Cutting planes from counting electrons and coupling spins: 10 electrons in 8 orbitals of the molecule O=CC1=NC=C1 with its O–C2 bond stretched to 2.25 Å

The molecule C₄H₃NO (SMILES O=CC1=NC=C1, with its heavy atoms numbered from the left), with its O–C2 bond stretched from 1.20 to 2.25 Å. It lies in the xy plane. Bond lengths in Å: C5–C6 1.33. We keep 10 electrons in 8 localized RHF/6-31G orbitals, and freeze the other 32. Filled in the mean field: 1 = s(O), 2 = σ(O–C2), 3 = p(O), 4 = pz(O), 5 = πz(C5–C6). Empty: 6 = pz(C2), 7 = σ*(O–C2), 8 = πz*(C5–C6).

H = Σ h_pq E_pq + ½ Σ (pq|rs)(E_pq E_rs − δ_qr E_ps), where E_pq = a_p†a_q + b_p†b_q, and a and b annihilate up and down electrons. Our bounds are for this finite model, defined by these rounded integrals, with h_pq = h_qp, (pq|rs) = (qp|rs) = (rs|pq) and all others zero. Repulsion integrals under 3 were replaced by their mean field. All energies are in millihartree.
h11 = −5536, h22 = −3307, h33 = −4859, h44 = −4850, h55 = −1906, h66 = −2479, h77 = −4701, h88 = −1631, h12 = −117, h13 = 11, h17 = −117, h27 = −622, h45 = 3, h46 = 167, h56 = 106, h58 = 107, h68 = −2
(11|11) = 795, (11|22) = 328, (11|33) = 760, (11|44) = 758, (11|55) = 116, (11|66) = 220, (11|77) = 721, (11|88) = 119, (22|22) = 597, (22|33) = 322, (22|44) = 322, (22|55) = 157, (22|66) = 492, (22|77) = 388, (22|88) = 157, (33|33) = 785, (33|44) = 705, (33|55) = 117, (33|66) = 219, (33|77) = 673, (33|88) = 120, (44|44) = 781, (44|55) = 117, (44|66) = 221, (44|77) = 672, (44|88) = 119, (55|55) = 452, (55|66) = 182, (55|77) = 124, (55|88) = 466, (66|66) = 565, (66|77) = 275, (66|88) = 181, (77|77) = 721, (77|88) = 126, (88|88) = 506
(12|12) = 15, (13|13) = 155, (14|14) = 154, (17|17) = 140, (23|23) = 5, (24|24) = 5, (26|26) = 58, (27|27) = 87, (34|34) = 39, (37|37) = 36, (46|46) = 5, (47|47) = 36, (56|56) = 10, (58|58) = 143, (67|67) = 8, (68|68) = 3
(11|17) = −9, (11|27) = 144, (11|46) = −42, (11|56) = −12, (11|58) = −14, (22|12) = 9, (22|17) = 51, (22|27) = −90, (22|46) = 10, (22|56) = −38, (22|58) = −17, (22|68) = −3, (33|12) = 6, (33|17) = 7, (33|27) = 130, (33|46) = −38, (33|56) = −12, (33|58) = −14, (44|12) = 6, (44|17) = 7, (44|27) = 130, (44|46) = −44, (44|56) = −12, (44|58) = −14, (55|13) = −5, (55|17) = 7, (55|27) = −14, (55|46) = 4, (55|56) = 35, (55|58) = 10, (55|68) = 3, (66|17) = 33, (66|27) = −102, (66|45) = −3, (66|46) = 19, (66|56) = −44, (66|58) = −13, (66|68) = −3, (77|12) = 9, (77|17) = 18, (77|27) = 118, (77|46) = −32, (77|56) = −17, (77|58) = −14, (77|68) = −3, (88|13) = −6, (88|17) = 7, (88|27) = −13, (88|46) = 4, (88|56) = 37, (88|58) = −12
(12|17) = 44, (12|27) = 5, (13|23) = 4, (13|37) = 6, (14|16) = −13, (14|24) = 4, (14|26) = 7, (14|47) = 6, (16|26) = −3, (17|27) = −6, (17|46) = 3, (17|56) = −3, (23|37) = 12, (24|26) = 6, (24|47) = 12, (24|67) = −3, (25|26) = −6, (26|67) = −21, (27|46) = −16, (27|56) = 10, (34|36) = −3, (47|67) = −3, (56|58) = 3, (58|68) = 20

How far can a lower bound on the energy E of the lowest singlet be raised by linear inequalities that can be derived by hand, with no new matrix conditions? The variational 2-RDM (two-electron reduced density matrix) lower bound, or bootstrap, is a semidefinite program. Its unknowns are the one- and two-body moments (expectation values), and it minimizes ⟨H⟩ under conditions that the true state meets. The moments that it finds, the minimizer, need not be those of any state. They can be taken real, and averaged over spin rotations and the changes of orbitals' signs that leave H unchanged. We start with the sum rules ⟨N⟩ = 10, ⟨E_pq N⟩ = 10⟨E_pq⟩ and ⟨S²⟩ = 0, and with ⟨O†O⟩ ≥ 0 for every O that removes two electrons (the P condition), adds two (Q) or moves one (G). At each step we try several further conditions, and keep the cheapest that gains at least three quarters as much as the best.

For orbital 1, say, n1 = E11, m1 = 2 − n1, S1 is its spin, and z1, s1 and d1 project on zero, single and double occupation. A configuration lists the number of electrons in each orbital. The upper bound comes from a trial state, here the lowest singlet eigenvector, at −23539.408. Its main configurations, with their weights rounded down, are 21212110 39.5%, 22222000 30.4%, 22212100 21.3%, 21210112 1.8%, 22220002 1.4%, 21222010 1.3%. Numbers are computed in floating point unless they are called proved. Proved bounds are rounded outwards. Unproved energies and gains can be off by 1 in their last digit, as we round them so that they add up. Working uses the printed numbers, an expectation value given without working uses the unrounded moments, and a 0 may be a small number rounded.

Step 1. P, Q and G give −23557.426, which leaves a gap of 18.018. We show a few of the moments, rounded, in units of 10⁻³. We mostly pick ones that differ a lot from the trial state's, or that a test below depends on.
moment | meaning | trial state | minimizer
m2 | holes in σ(O–C2) | 460 | 415
n6 | electrons in pz(C2) | 658 | 536
z2 | σ(O–C2) empty | 14 | 49
m2n7 | holes in σ(O–C2) times electrons in σ*(O–C2) | 477 | 552
m3n6 | holes in p(O) times electrons in pz(C2) | 0 | 44
S4·S6 | spin correlation of pz(O) and pz(C2) | −411 | −313
E72² | a pair from σ(O–C2) to σ*(O–C2) | −150 | −297
Against the trial state, the minimizer changes the terms of H that move no electrons by −29.60. Among the others, it saves most on moving a pair from σ(O–C2) to σ*(O–C2) (−12.77), then a pair from σ(O–C2) to pz(C2) (−4.22).
With K = n6 + n7 + n8 electrons excited, ⟨K(K − 1)⟩/⟨K⟩ would be 1 for double excitations alone. It is 1.00 in the trial state and 1.51 in the minimizer, whose excitations come in larger bunches.

To find the numbered tests, we scan thousands of simple inequalities at the minimizer, and pick a few that it breaks, favouring short ones with a large estimated gain.

(1) X = n7 − m2, the electrons in σ(O–C2) and σ*(O–C2) less 2, takes integer values, so X² ≥ X.
⟨X⟩ = ⟨n7 − m2⟩ = 489 − 415 = 74
⟨X²⟩ = ⟨m2 + n7 + 2 z2 + 2 d7 − 2 m2n7⟩ = 415 + 489 + 2(49) + 2(67) − 2(552) = 32
⟨½X(X − 1)⟩ = ½(32) − ½(74) = −21, which is impossible. The trial state gives 17.6. Mixing in 21/38.6 ≈ 54% of the trial state would repair it, so alone it can close at most that much of the gap.

(2) An odd number of electrons in p(O) and pz(C2) leaves a net spin. With Y = m3 + 2 m4 − n6 − 1 and T = S3 + S6, Y + 2Tz is odd, so its square is at least 1, and averaging over rotations gives 3Y² + 4T² ≥ 3.
⟨Y²⟩ = ⟨1 − m3 + 3 n6 + 2 z3 + 8 z4 + 2 d6 + 4 m3m4 − 2 m3n6 − 4 m4n6⟩ = 1000 − 57 + 3(536) + 2(6) + 8(7) + 2(17) + 4(0) − 2(44) − 4(536) = 421
⟨T²⟩ = ⟨¾ s3 + ¾ s6 + 2 S3·S6⟩ = ¾(45) + ¾(502) + 2(−32) ≈ 346
⟨3Y² + 4T² − 3⟩ = 3(421) + 4(346) − 3000 = −353, which is impossible. The trial state gives 183. So alone it can close at most 353/536 ≈ 66% of the gap.

(3) W = 3 S2·S7 − 5 S2·S6 vanishes unless σ(O–C2) has an unpaired electron. If only orbital 7 has one too, W ≥ −9/4, and if only 6 has, W ≥ −5/4. If both have, W is −½ in the quartet and −3 or 4 in the doublets. So W ≥ −3 s2.
⟨3 s2 + 3 S2·S7 − 5 S2·S6⟩ = 3(317) + 3(−205) − 5(88) = −104, which is impossible. The trial state gives 45. So alone it can close at most 104/149 ≈ 70% of the gap.

A condition's cost is its number of Lagrange multipliers: one for an equation or inequality, and r(r + 1)/2 for each spin block with r rows, which makes 6304 for P, Q and G. Its gain is the rise in the bound when we add it and solve again.
condition | cost | gain
(1) alone | 1 | 0.373
(2) alone | 1 | 0.427
(3) alone | 1 | 0.643
(1) for every choice of orbitals | 28 | 0.373
(2) for every choice of orbitals | 168 | 0.433
(3) for every choice of orbitals | 336 | 1.577
We keep (3) for every choice of orbitals, and the gap falls to 16.441.

Step 2.
moment | meaning | trial state | minimizer
m4 | holes in pz(O) | 661 | 544
m5n6 | holes in πz(C5–C6) times electrons in pz(C2) | 61 | 116
n6n7 | electrons in pz(C2) times electrons in σ*(O–C2) | 436 | 487
S4·S6 | spin correlation of pz(O) and pz(C2) | −411 | −321
E72² | a pair from σ(O–C2) to σ*(O–C2) | −150 | −277
⟨K(K − 1)⟩/⟨K⟩ is 1.49, against 1.00 in the trial state.

(4) An orbital that is empty or doubly occupied acts as a spin ½ (Anderson's pseudospin), which adding a pair flips. W = ¼[(n6 − 1)(n7 − 1) + (E67² + E76²)] is a product of the pseudospins of pz(C2) and σ*(O–C2). It is ¼ or −¾ if neither is singly occupied, and otherwise 0. So W ≤ ¼(1 − s6).
⟨¼(1 − s6) − W⟩ = ⟨¼ n7 + ½ d6 − ¼ n6n7 − ½ E76²⟩ = ¼(493) + ½(13) − ¼(487) − ½(32) = −8, which is impossible. The trial state gives 7.1. So alone it can close at most 8/15.1 ≈ 53% of the gap.

(5) X = n6 + n8 − m5, the electrons in πz(C5–C6), pz(C2) and πz*(C5–C6) less 2, takes integer values, so X² ≥ X.
⟨X⟩ = ⟨n6 + n8 − m5⟩ = 543 + 95 − 98 = 540
⟨X²⟩ = ⟨m5 + n6 + n8 + 2 z5 + 2 d6 + 2 d8 − 2 m5n6 − 2 m5n8 + 2 n6n8⟩ = 98 + 543 + 95 + 2(47) + 2(13) + 2(47) − 2(116) − 2(187) + 2(81) = 506
⟨½X(X − 1)⟩ = ½(506) − ½(540) = −17, which is impossible. The trial state gives 4.5. So alone it can close at most 17/21.5 ≈ 79% of the gap.

(6) An odd number of electrons in πz(C5–C6), pz(C2) and πz*(C5–C6) leaves a net spin. With Y = m5 − n6 − n8 + 1 and T = S5 − S6 + S8, Y + 2Tz is odd, so 3Y² + 4T² ≥ 3.
⟨Y²⟩ = ⟨1 + 3 m5 − n6 − n8 + 2 z5 + 2 d6 + 2 d8 − 2 m5n6 − 2 m5n8 + 2 n6n8⟩ = 1000 + 3(98) − 543 − 95 + 2(47) + 2(13) + 2(47) − 2(116) − 2(187) + 2(81) = 426
⟨T²⟩ = ⟨¾ s5 + ¾ s6 + ¾ s8 − 2 S5·S6 + 2 S5·S8 − 2 S6·S8⟩ = ¾(3) + ¾(517) + ¾(1) − 2(1) + 2(0) − 2(0) ≈ 389
⟨3Y² + 4T² − 3⟩ = 3(426) + 4(389) − 3000 = −166, which is impossible. The trial state gives 4.3.

condition | cost | gain
(4) alone | 1 | 0.100
(5) alone | 1 | 0.605
(6) alone | 1 | 0.847
(2) alone | 1 | 0.224
(4), (5) and (6) | 3 | 1.089
(4) for every choice of orbitals | 56 | 0.148
(5) for every choice of orbitals | 56 | 0.605
(6) for every choice of orbitals | 168 | 1.381
(2) for every choice of orbitals | 168 | 0.224
We keep (4), (5) and (6), and the gap falls to 15.352.

Step 3.
moment | meaning | trial state | minimizer
m2n7 | holes in σ(O–C2) times electrons in σ*(O–C2) | 477 | 553
n7n8 | electrons in σ*(O–C2) times electrons in πz*(C5–C6) | 44 | 147
S4·S6 | spin correlation of pz(O) and pz(C2) | −411 | −320
E42² | a pair from σ(O–C2) to pz(O) | 11 | 42
E72² | a pair from σ(O–C2) to σ*(O–C2) | −150 | −265
⟨K(K − 1)⟩/⟨K⟩ is 1.50, against 1.00 in the trial state.

(7) An odd number of electrons in σ(O–C2), pz(O) and σ*(O–C2) leaves a net spin. With Y = m2 − m4 − n7 + 1 and T = S2 + S4 + S7, Y + 2Tz is odd, so 3Y² + 4T² ≥ 3.
⟨Y²⟩ = ⟨1 + 3 m2 − m4 − n7 + 2 z2 + 2 z4 + 2 d7 − 2 m2m4 − 2 m2n7 + 2 m4n7⟩ = 1000 + 3(426) − 540 − 486 + 2(37) + 2(13) + 2(72) − 2(397) − 2(553) + 2(433) = 462
⟨T²⟩ = ⟨¾ s2 + ¾ s4 + ¾ s7 + 2 S2·S4 + 2 S2·S7 + 2 S4·S7⟩ = ¾(351) + ¾(514) + ¾(341) + 2(−139) + 2(−209) + 2(78) = 364.5
⟨3Y² + 4T² − 3⟩ = 3(462) + 4(364.5) − 3000 = −156, which is impossible. The trial state gives 197. So alone it can close at most 156/353 ≈ 44% of the gap.

(8) X = m5 + n7 − m2 − n8 takes integer values, so X² ≥ X.
⟨X⟩ = ⟨m5 + n7 − m2 − n8⟩ = 99 + 486 − 426 − 98 = 61
⟨X²⟩ = ⟨m2 + m5 + n7 + n8 + 2 z2 + 2 z5 + 2 d7 + 2 d8 − 2 m2m5 − 2 m2n7 + 2 m2n8 + 2 m5n7 − 2 m5n8 − 2 n7n8⟩ = 426 + 99 + 486 + 98 + 2(37) + 2(47) + 2(72) + 2(47) − 2(125) − 2(553) + 2(118) + 2(151) − 2(189) − 2(147) = 25
⟨½X(X − 1)⟩ = ½(25) − ½(61) = −18, which is impossible. The trial state gives 18.8. So alone it can close at most 18/36.8 ≈ 49% of the gap.

(9) W = ¼[(n2 − 1)(n4 − 1) + (E24² + E42²)] is a product of the pseudospins of σ(O–C2) and pz(O). It is ¼ or −¾ if neither is singly occupied, and otherwise 0. So W ≤ ¼(1 − s4).
⟨¼(1 − s4) − W⟩ = ⟨¼ m2 + ½ z4 − ¼ m2m4 − ½ E42²⟩ = ¼(426) + ½(13) − ¼(397) − ½(42) = −7.25, which is impossible. The trial state gives 4.3. So alone it can close at most 7.25/11.55 ≈ 63% of the gap.

A triangle inequality says that the probabilities of an occupation pattern on three spin orbitals and of its opposite have a nonnegative sum.
condition | cost | gain
(7) alone | 1 | 0.110
(8) alone | 1 | 0.244
(9) alone | 1 | 0.081
(2) alone | 1 | 0.108
(9) for every choice of orbitals | 56 | 0.093
(7) for every choice of orbitals | 168 | 0.225
(2) for every choice of orbitals | 168 | 0.108
all triangle inequalities | 1120 | 0.567
We keep all triangle inequalities, and the gap falls to 14.785.

One more scan finds no promising inequality that differs much from the earlier tests, so we stop.

Erdahl's T1 condition is ⟨O†O + OO†⟩ ≥ 0 for any sum O of products of three annihilators. The three-body terms cancel. T2 is like T1, but for products of a creator followed by two annihilators. T2′ extends T2 by letting each of its two squares add its own single annihilators, on any of the same orbitals, to O.
These three additions cost 1459, and close 18% of the gap. Leaving out each addition in turn would lose 0.602, 0.053 and 0.567. For comparison, P, Q and G would leave 7.999 with all of T1 at a cost of 15792, or 4.016 with all of T2′ at a cost of 164856. On top of all of T2′, our inequalities would still gain 0.056, so it doesn't imply them all.

For the conditions that we kept, the Lagrange multipliers write H as a constant plus terms with nonnegative expectation values (a sum-of-squares certificate, too long to print). Rounding them and the trial state, checking in exact arithmetic and rounding the result outwards proves −23554.194 ≤ E ≤ −23539.408.
Evaluating the certificate in the trial state shows where the remaining gap is, rounded so as to add up: 0.777 in P, 3.539 in Q, 9.385 in G, 0.520 in (3) for every choice of orbitals, 0.156 in (4), (5) and (6) and 0.408 in all triangle inequalities.